Effective mass along ∇x from the ground state's density, in a simple cubic lattice with space group P4̄3m

In the infinite continuum, H = −∇² + (∇²√ρ)/√ρ has ground state √ρ, where

ρ = 1 + 0.06 C₁ − 0.5 C₂ − 0.2 C₃
C₁ = cos x + cos y + cos z
C₂ = cos x cos y cos z
C₃ = sin x sin y sin z

For small k along ∇x the lowest band is φ|k|². Bound φ = m/m*, which is also a mean-field condensate's superfluid fraction at this density.

Bounds are rounded outwards (lower ones down, upper ones up). Percentages come from the printed numbers.

For periodic u, the state √ρ exp(iκ(x + u)) has energy κ²J, where J = ⟨ρ|∇(x + u)|²⟩ is a mean over the cell. The best u is exact to order κ², so φ = min J. Subdividing the cell proves 0.43 ≤ ρ ≤ 1.57, so φ ≥ 0.43. By Cauchy–Schwarz, any conserved current also gives a lower bound. A uniform one gives φ ≥ 1/⟨1/ρ⟩ ≥ 0.95, and straight streamlines (Leggett) the mean of each line's harmonic mean, φ ≥ 0.95. At fixed x, ρ averages to 1 + 0.06 cos x, so the best u(x) gives the harmonic mean of that, φ ≤ 0.999.

Any u has a residual r = ∇·ρ∇(x + u), and correcting it would lower J by exactly ⟨r (−∇·ρ∇)⁻¹ r⟩. Replacing ρ there by its extremes puts the minimum between J − R/0.43 and J − R/1.57, where R = ⟨r (−∇²)⁻¹ r⟩. These 14 waves are needed, with −∇²f = tf:

wave | t | mean square
f₁ = sin x | 1 | 1/2
f₂ = cos x sin y sin z | 3 | 1/8
f₃ = sin x cos y cos z | 3 | 1/8
f₄ = sin x cos y + sin x cos z | 2 | 1/2
f₅ = sin y sin z | 2 | 1/4
f₆ = sin 2x | 4 | 1/2
f₇ = cos 2x sin y sin z | 6 | 1/8
f₈ = sin 2x cos y cos z | 6 | 1/8
f₉ = cos x sin 2y sin z + cos x sin y sin 2z | 6 | 1/4
f₁₀ = sin x cos 2y cos z + sin x cos y cos 2z | 6 | 1/4
f₁₁ = sin 2x cos 2y + sin 2x cos 2z | 8 | 1/2
f₁₂ = sin 2y sin 2z | 8 | 1/4
f₁₃ = cos 2x sin 2y sin 2z | 12 | 1/8
f₁₄ = sin 2x cos 2y cos 2z | 12 | 1/8

∇x·∇C₁ = −f₁, ∇x·∇C₂ = −f₃ and ∇x·∇C₃ = f₂. So u = 0 has r = −0.06 f₁ − 0.2 f₂ + 0.5 f₃ and R = 0.06²×(1/2)/1 + 0.2²×(1/8)/3 + 0.5²×(1/8)/3 ≈ 0.01388, giving 0.967 ≤ φ ≤ 0.992. Next vary u in f₁, f₂ and f₃.

−∇·(C₁∇f₁) = f₄ + f₆
−∇·(C₂∇f₁) = f₈
−∇·(C₃∇f₁) = −f₇
−∇·(C₁∇f₂) = f₅ + 2 f₇ + 2 f₉
−∇·(C₂∇f₂) = (1/2) f₁₂ + (3/4) f₁₃
−∇·(C₃∇f₂) = (1/4) f₆ − (1/2) f₁₁ + (3/4) f₁₄
−∇·(C₁∇f₃) = f₄ + 2 f₈ + 2 f₁₀
−∇·(C₂∇f₃) = (1/4) f₆ + (1/2) f₁₁ + (3/4) f₁₄
−∇·(C₃∇f₃) = (1/2) f₁₂ − (3/4) f₁₃

With coefficients c₁, c₂ and c₃, J = 1 + 0.06 c₁ + 0.05 c₂ − 0.125 c₃ + 0.5 c₁² + 0.375 c₂² + 0.375 c₃². Near its minimum, u = −0.06 f₁ − 0.07 f₂ + 0.17 f₃ has J ≈ 0.986125 and
r = 0.01 f₂ − 0.01 f₃ − 0.0066 f₄ + 0.0042 f₅ + 0.02135 f₆ + 0.0204 f₇ − 0.0504 f₈ + 0.0084 f₉ − 0.0204 f₁₀ + 0.0495 f₁₁ − 0.0005 f₁₂ − 0.05175 f₁₃ + 0.05325 f₁₄.
Then R ≈ 0.000371 (its largest parts being 41% from f₁₁, 15% from f₆ and 14% from f₈), so 0.98526 ≤ φ ≤ 0.98589. The best u has the symmetry of ∇x·∇ρ, and all such waves up to a cutoff give:

symmetrized waves in u | J ≤ | φ ≥ | φ ≤ | width/(1 − φ) | time
5 with t ≤ 3 | 0.98611 | 0.98532 | 0.98589 | 4.0% | 0.9 ms
13 with t ≤ 6 | 0.98597 | 0.98548 | 0.98584 | 2.5% | 0.8 ms
29 with t ≤ 12 | 0.985748 | 0.985728 | 0.985743 | 0.11% | 1 ms
65 with t ≤ 21 | 0.9857390 | 0.9857372 | 0.9857386 | 0.0098% | 5 ms
148 with t ≤ 38 | 0.98573812 | 0.98573808 | 0.98573811 | 0.00021% | 2 ms

So 1.01446823 ≤ m*/m ≤ 1.01446827. Second order in ρ − 1 gives 1 − 0.01388, which is provably too high, by about 2.7% of 1 − φ.

Changing the modulation gives:

ρ | second order | certified φ
1 + 0.03 C₁ − 0.25 C₂ − 0.1 C₃ | 0.9965 | [0.9965, 0.9966]
1 − 0.5 C₂ − 0.2 C₃ | 0.9879 | [0.9876, 0.9877]
1 + 0.06 C₁ − 0.2 C₃ | 0.9965 | [0.9965, 0.9966]
1 + 0.06 C₁ − 0.5 C₂ | 0.9878 | [0.9874, 0.9875]